Beyond T2 with three-electron density matrices: 2-borylbutadiene (C₄H₇B) with C1–C2 at 1.9 Å, (6e, 6o)

The model geometry is C1, with these bond lengths in Å: C1–C2 1.33; C2–C3 1.46; B–C3 1.55; C3–C4 1.35; C1–H1 1.08; C1–H2 1.08; C2–H3 1.08; B–H4 1.17; B–H5 1.17; C4–H6 1.08; C4–H7 1.08. Angles: C3–C2–C1 125°, B–C3–C2 123°, C4–C3–C2 118°, H3–C2–C1 119°, H1–C1–C2 122°, H2–C1–C2 122°, H4–B–C3 119°, H5–B–C3 121°, H6–C4–C3 122°, H7–C4–C3 122°. Dihedrals: B–C3–C2–C1 15°, C4–C3–C2–C1 −169°, C3–C2–C1–H1 −1°, H2–C1–C2–C3 179°, H4–B–C3–C2 −162°, H5–B–C3–C2 21°, H6–C4–C3–C2 −2°, H7–C4–C3–C2 179°, H3–C2–C1–H1 −179°. From there C1–C2 is set to 1.9 Å, the pieces moving rigidly. H is the Coulomb Hamiltonian of 6 electrons in the 6 natural orbitals of a singlet CASSCF/6-31G solution, with 15 inner orbitals kept full. This finite model is defined by its integrals in double precision, and its lower bounds say nothing about the continuum.

Orbitals (main atomic weights):
1: σ(C1–H1); H1 1s 43%, C1 2p 37%
2: σ(C1–C2); C1 2p 38%, C2 2p 37%
3: π(C1–C2); C1 2p 50%, C2 2p 44%
4: π*(C1–C2); C1 2p 49%, C2 2p 45%
5: σ*(C1–C2); C2 2p 32%, C1 2p 32%, C1 2s 17%
6: σ*(C1–H1); H1 1s 54%, C1 2p 30%

The determinant Φ with occupations |222000⟩ lies at −179.9243 hartree. E is H's lowest singlet eigenvalue, in millihartree (mEh) from there, and −E will be called the correlation energy. How much of the gap that the two-electron conditions leave do the four three-electron conditions close, and which of them matter?

Energy bounds are rounded outwards (lower ones down, upper ones up). The gaps and percentages that follow come from the printed numbers, except the last sentence's shares, which are rounded to add up to 100%.

⟨H⟩ is linear in the one- and two-electron density matrices (the moments), so its minimum under conditions that every state obeys is a lower bound, here certified in interval arithmetic. The minimizing moments are called the optimum. With annihilators a, occupations n = a†a and their total N, ⟨B†B⟩ ≥ 0 for any linear combination B of monomials aa (D), a†a† (Q) or a†a (G). For aaa (T1) or a†aa (T2), the three-electron terms cancel in ⟨B†B + BB†⟩ ≥ 0. The moments are spin-invariant, and obey the sum rules ⟨X(N − 6)⟩ = ⟨XS_z⟩ = 0 for X = 1 or a†a.

Full CI (175 singlet functions) gives a state Ψ with the leading weights |222000⟩ 0.812, |220200⟩ 0.124, |211110⟩ 0.028, |202020⟩ 0.016, |200220⟩ 0.0065, |022002⟩ 0.0059. Ψ proves E ≤ −139.5859 and is numerically exact, so a lower bound's gap to that is its own slack. With two-electron moments alone:
conditions | E ≥ | gap | gap over −E | seconds
DQG | −149.17 | 9.5841 | 6.9% | 0.2
DQG+T1 | −142.08 | 2.4941 | 1.8% | 0.3
DQG+T1+T2 | −140.288 | 0.7021 | 0.50% | 1.8

T1 and T2 each ask only that a sum of two squares be positive. With three-electron moments as further unknowns, each square can be held positive alone: ⟨B†B⟩ ≥ 0 for B of type aaa (D3) and a†a†a† (Q3), which add up to T1, and a†aa (E3) and a†a†a (F3), which add up to T2. The sum rules, now also with X = a†a†aa, tie the 20 electron triples to the 15 pairs. The unknowns grow from 372 to 3,067, and the new conditions are matrices of these sizes.
operators | size
D3, Q3, spin 1/2 | 70
D3, Q3, spin 3/2 | 20
E3, F3, spin 1/2 | 216
E3, F3, spin 3/2 | 90

Each line below adds some of them to DQG+T1+T2. An eigenvalue is the least value of a condition's mean square over B with coefficients of norm 1, and the last column has those below −10⁻⁵ of the conditions left out, at the optimum found. That optimum is uncertified. Its three-electron moments do not enter ⟨H⟩ and need not be unique, so one violated inequality can sometimes be mended at no cost, even where the whole condition cannot.
added | E ≥ | gap over −E | share of the DQG+T1+T2 gap closed | seconds | eigenvalues
D3 and Q3 | −140.288 | 0.50% | 0% | 28 | E3 −0.0047, F3 −0.0049
E3 | −139.6418 | 0.040% | 92% | 30 | D3 −0.00001, Q3 −0.00019, F3 −0.00030
F3 | −139.6369 | 0.037% | 93% | 30 | D3 −0.00032, Q3 −0.00003, E3 −0.00037
E3 and F3 | −139.6011 | 0.011% | 98% | 36 | Q3 −0.00001
all four | −139.6007 | 0.011% | 98% | 36 | –

With D3 and Q3, the optimum violates F3, for example on orbitals 2 [σ(C1–C2)], 3 [π(C1–C2)] and 5 [σ*(C1–C2)]. Take B₁ = a†₃↑a†₅↑a₂↓ and B₂ = a†₂↑a†₃↑a₅↓.
rounded mean of | Ψ | optimum
B₁†B₁ = n₂↓(1−n₃↑)(1−n₅↑) = n₂↓ − n₂↓n₃↑ − n₂↓n₅↑ + n₂↓n₃↑n₅↑ | 0.1256 | 0.1248
B₂†B₂ = (1−n₂↑)(1−n₃↑)n₅↓ | 0.0067 | 0.0046
B₁†B₂ = (1−n₃↑)a†₂↑a†₂↓a₅↓a₅↑ | −0.0289 | −0.0247
In the last column the cross term's size exceeds the Cauchy–Schwarz limit √(0.1248×0.0046) = 0.0240. For B = B₁ + 5B₂, ⟨B†B⟩ = 0.1248 + 25×0.0046 − 10×0.0247 = −0.0072, against 0.0041 in Ψ. T2 lets this pass, because the optimum's ⟨BB†⟩ is about 19, which makes up for it. Imposing this 2×2 block alone gains next to nothing.

The optima can be compared with Ψ. In this selection, n with no arrow counts both spins, and S is an orbital's spin.
rounded mean of | Ψ | all four | DQG+T1+T2 | DQG
n₁ | 1.979 | 1.979 | 1.979 | 1.975
n₂ | 1.922 | 1.922 | 1.920 | 1.917
n₃ | 1.704 | 1.704 | 1.708 | 1.697
n₄ | 0.295 | 0.295 | 0.292 | 0.300
n₅ | 0.079 | 0.079 | 0.082 | 0.087
n₆ | 0.020 | 0.020 | 0.020 | 0.024
a†₄↑a†₄↓a₃↓a₃↑ | −0.330 | −0.330 | −0.328 | −0.339
a†₅↑a†₅↓a₂↓a₂↑ | −0.146 | −0.146 | −0.148 | −0.161
a†₆↑a†₆↓a₁↓a₁↑ | −0.085 | −0.085 | −0.085 | −0.095
S₄·S₅ | −0.020 | −0.020 | −0.020 | −0.018
S₂·S₃ | −0.020 | −0.020 | −0.020 | −0.018

So −139.6007 ≤ E ≤ −139.5859. The three-electron conditions divide the gap by about 0.7021/0.0148 = 47, for 20 times the run time. What is left is the sum of the certificate's squares in Ψ. In the one found, before rounding, F3 holds 51%, E3 holds 43%, Q3 holds 5% and the others 1%.